Moment hierarchy for the spin-1 Heisenberg model on the body-centred tetragonal lattice, J = (0.8, 1)

Spins 1 sit on the infinite body-centred tetragonal lattice (square layers, each over the squares' centres of the last). Its 3D cell has one site (A), and A(0,0,1) is A shifted by (0,0,1) cells. Each cell's six bonds form two symmetry classes:
class 1, J₁ = 0.8: A–A(0,0,1), A–A(1,−1,0) (in a layer, making sheets)
class 2, J₂ = 1: A–A(1,0,0), A–A(0,1,0), A–A(1,0,1), A–A(0,1,1) (between layers, making a connected net)
H = Σ J Sᵢ·Sⱼ counts each bond once, with ħ = 1. Bound the ground-state energy per site, e.

Bounds and proved ranges are rounded outwards (lower ends down, upper ends up), and a tiny safety margin can shift even round values. Gaps and percentages come from the printed numbers.

Let c₁, c₂ be the means of ⟨S·S⟩ over each class. Then e = 1.6 c₁ + 4c₂. Adding angular momenta shows 8c₂ ≥ −9 on an eight-arm star and 2c₁ + 4c₂ ≥ −4 on a tetrahedron (A, A(1,0,0), A(0,1,0), A(0,0,−1)). Multiplying by 0.1 and 0.8 and summing gives e ≥ −4.1000.

Any state bounds e from above. These repeat a unit along the given cell vectors, perhaps with commuting or disjoint gates on top, so that interval arithmetic can evaluate them on the infinite lattice.
optimized unit | repeated by | e ≤
two unentangled spins | (1,1,1) (1,−1,0) (0,0,1) | −2.4 + 10⁻⁶
two spins with 12 commuting gates exp(−iθSᶻSᶻ), one a bond, in local axes | (1,1,1) (1,−1,0) (0,0,1) | −2.7227
one 4-site cluster | (1,1,2) (1,1,0) (1,−1,0) | −2.5084
one 4-site cluster joined by one 3-site gate | (1,1,2) (1,1,0) (1,−1,0) | −2.5573

The matrix ⟨P†Q⟩ over any list of operators is positive semidefinite in every state. A ground state averaged over symmetries keeps its energy, so entries can be equated under translations and 16 point operations, and many vanish or coincide by spin symmetries and time reversal. Optimizing over the remaining entries, or moments, is a semidefinite program, whose dual certificate is verified in interval arithmetic. The list is centred on A, with 1 included, and reach is the sum of an operator's sites' distances from the centre, in bonds. For example, with A, A(0,0,1), A(1,0,0) as sites 0 to 2, the matrix's real part, summed over components, includes
P \ Q | S₀ | S₁ | S₂ | iS₀×S₁ | iS₀×S₂
S₀ | 2 | c₁ | c₂ | −c₁ | −c₂
S₁ | c₁ | 2 | ⟨S₁·S₂⟩ | c₁ | 0
S₂ | c₂ | ⟨S₁·S₂⟩ | 2 | 0 | c₂
iS₀×S₁ | −c₁ | c₁ | 0 | 4 − c₁ − ⟨(S₀·S₁)²⟩ | 2⟨S₁·S₂⟩ − Re⟨(S₀·S₁)(S₀·S₂)⟩
iS₀×S₂ | −c₂ | 0 | c₂ | 2⟨S₁·S₂⟩ − Re⟨(S₀·S₁)(S₀·S₂)⟩ | 4 − c₂ − ⟨(S₀·S₂)²⟩

rung | operators added (how many) | moments | e ≥ | relative gap to −2.7227 | uncertified c₁, c₂ | seconds
1 | Sᵢ to reach 1 (13) | 8 | −4.8001 | 76% | 2.00, −2.00 | <0.1
2 | Sᵢ to reach 2 (55) | 33 | −4.8001 | 76% | 2.00, −2.00 | <0.1
3 | Sᵢ·Sⱼ on bonds to reach 2 (36) | 75 | −4.8001 | 76% | 2.00, −2.00 | <0.1
4 | Sᵢ×Sⱼ on bonds to reach 3 (120) | 363 | −2.9403 | 8.0% | 0.75, −1.04 | 0.5
5 | rank-2 SᵢSⱼ on bonds to reach 2 (36) | 363 | −2.9394 | 8.0% | 0.76, −1.04 | 0.5
6 | products of spins two steps apart to reach 2 (252) | 1216 | −2.8710 | 5.4% | 0.81, −1.04 | 3
7 | Sᵢ to reach 3 (147); Sᵢ·Sⱼ on bonds to reach 4 (216); Sᵢ×Sⱼ on bonds to reach 4 (216); rank-2 SᵢSⱼ on bonds to reach 4 (216) | 2614 | −2.8548 | 4.9% | 0.83, −1.05 | 28
Rank 2 is the symmetric traceless part of the tensor product, and pairs two steps apart get all three products. Three-spin products live on connected triples, as Sᵢ(Sⱼ·Sₖ) and Sᵢ·(Sⱼ×Sₖ). The levels of a bond require −c₁ ≥ −1, but rungs 1, 2 and 3 have −2.00, −2.00 and −2.00. Rung 4 has −0.75.

Starting from rung 6's −2.8710, each group of operators is either dropped or extended by one shell, and the extensions' gains were used to choose rung 7:
operators | e ≥ if dropped | next reach (how many) | moments | e ≥ if extended
Sᵢ | −3.6642 | 3 (147) | 1268 | −2.8559
Sᵢ·Sⱼ on bonds | −2.9718 | 3 (120) | 1477 | −2.8707
Sᵢ×Sⱼ on bonds | −2.9718 | 4 (216) | 1936 | −2.8703
rank-2 SᵢSⱼ on bonds | −2.8710 | 3 (120) | 1477 | −2.8710
products of spins two steps apart | −2.9394 | not run | – | –
three-spin products | absent | 2 (264) | 1571 | −2.8640
Dropping Sᵢ costs most, 0.7932 or 535% of that rung's gap. Of the extensions that were run, that of Sᵢ gains most, 0.0151 or 10% of that rung's gap. Adding Sᵢ×Sⱼ on bonds gained 1.8598 at first, but only 0.1008 of that is lost by dropping them now.

Rung 7 raises the −4.1000 worked out above to −2.8548, with a separate certificate that isn't printed. So −2.8548 ≤ e ≤ −2.7227, which is 0.3227 to 0.4548 below the unentangled state's −2.4. Minimizing and maximizing a mean under rung 6 and e ≤ −2.7227 bounds it too.
symmetry-averaged mean | rung 7, uncertified | best trial state | proved range
c₁ | 0.834 | 0.949 | 0.166 to 0.990
c₂ | −1.047 | −1.060 | −1.088 to −0.747
S·S on A–A(1,1,1) (2 steps) | 0.933 | not run | ≥ 0.514
S·S on A–A(1,−1,1) (2 steps) | 0.815 | not run | 0.160 to 0.988
S·S on A–A(2,1,1) (3 steps) | −0.873 | not run | −1.089 to −0.407
S·S on A–A(2,−1,−1) (3 steps) | −0.814 | not run | −1.191 to 0.342

At other values of J₁, rung 6 and a state with commuting gates, its repeating unit and angles chosen afresh for each row, give these bounds, beside the rung's uncertified means:
J₁ | e ≥ | e ≤ | relative gap | c₁ | c₂ | S·S on A–A(1,1,1)
0.2 | −3.9670 | −3.8713 | 2.5% | 0.95 | −1.09 | 0.96
0.4 | −3.5889 | −3.4865 | 2.9% | 0.94 | −1.08 | 0.96
0.6 | −3.2194 | −3.1036 | 3.7% | 0.91 | −1.08 | 0.95
1 | −2.6808 | −2.3445 | 14% | −0.45 | −0.45 | 0.52
1.2 | −3.0454 | −2.7764 | 9.7% | −1.07 | −0.12 | 0.08
The row for J₁ = 1.6 is left out, as the solver stopped short there.